Lowest level of a tetromino with hard, repulsive and free walls

· A ·
B C D

In the union of these 4 unit squares, a particle has the energy ∫|∇ψ|² + ∮αψ², so that ∂ψ/∂n + αψ = 0 on the boundary. Here α = 0 (free, or Neumann) along the left of B and the top of B; α = 5 along the bottom of BCD, the left of A and the top of D; and α = ∞ (hard, ψ = 0) on every other wall. Bound the lowest eigenvalue λ, in the continuum. How does λ respond to a change of one wall?

Bounds are rounded outwards (lower ones down, upper ones up). Gaps come from the printed bounds.

Along a straight run of squares, the energy per unit probability is at least the lowest level of an interval with the same length and end coefficients.

direction | runs | length | α at the ends | level ≥
along x | A | 1 | 5, ∞ | 7.041
along x | BCD | 3 | 0, ∞ | 0.274
along y | AC | 2 | 5, ∞ | 2.048
along y | B | 1 | 0, 5 | 1.726
along y | D | 1 | 5, 5 | 5.218

No square's two runs are cheaper than B's, so slicing gives λ ≥ 2.

From above, try a piecewise bilinear ψ with these corner values:

 ·  0  0  ·
20  5  0  0
 4  3  0  0

Summed over A to D, ∫|∇ψ|² = (100 + 1066 + 106 + 0)/6 = 212 and ∫ψ² = (100 + 2788 + 196 + 0)/36 = 257/3. The integral of ψ² is 71/3 where α = 5. So λ ≤ 991/257 ≤ 3.857.

Hersch's method gives each shared edge its own number p, and adds p∫ψ² over that edge to the energy on one side and −p∫ψ² on the other, which changes nothing in total. Each square then separates into intervals with these Robin coefficients at their ends (α at walls), and λ is at least the lowest square's level. The table gives each interval's two coefficients and its ground state, with rounded constants and coordinates measured within the square, and adds up the exact levels, each rounded down.

square | x ends: ground state | y ends: ground state | level ≥
A | (5, ∞): sin(2.65(1−x)) | (−2.1, ∞): sinh(2.03(1−y)) | 7.041 − 4.116 = 2.925
B | (0, 1.2): cos(0.918x) | (5, 0): cos(1.31(1−y)) | 0.842 + 1.726 = 2.568
C | (−1.2, 1.7): sinh(1.16(1−x) + 0.83) | (5, 2.1): sin(2.00y + 0.38) | −1.336 + 4.000 = 2.664
D | (−1.7, ∞): sinh(1.55(1−x)) | (5, 5): sin(2.28y + 0.43) | −2.418 + 5.218 = 2.800

Hence λ ≥ 2.568, set by B. Subdividing tightens this. Each row below uses the optimal p on its grid for the lower bound, and Rayleigh–Ritz with piecewise biquadratic functions for the upper one. Graded parts grow as 1:3:5:… from both ends.

parts per side | numbers p | functions | lower | upper | gap/upper | time
1 | 3 | 19 | 2.591 | 2.820 | 8.1% | 5 ms
2 equal | 22 | 71 | 2.615 | 2.757 | 5.2% | 9 ms
4 graded | 108 | 271 | 2.680 | 2.723 | 1.6% | 10 ms
8 graded | 472 | 1055 | 2.702 | 2.716 | 0.52% | 30 ms
16 graded | 1968 | 4159 | 2.7100 | 2.7141 | 0.15% | 0.1 s

With a single wall changed, the same two methods give these enclosures of λ, for seven of the eight walls.

wall | α | lower | upper
left of B | 0 → ∞ | 4.663 | 4.689
top of B | 0 → ∞ | 5.759 | 5.833
left of A | 5 → 0 | 2.470 | 2.475
top of D | 5 → 0 | 2.687 | 2.698
bottom of BCD | 5 → 0 | 0.7628 | 0.7677
right of D | ∞ → 0 | 2.701 | 2.709
top of A | ∞ → 0 | 2.696 | 2.703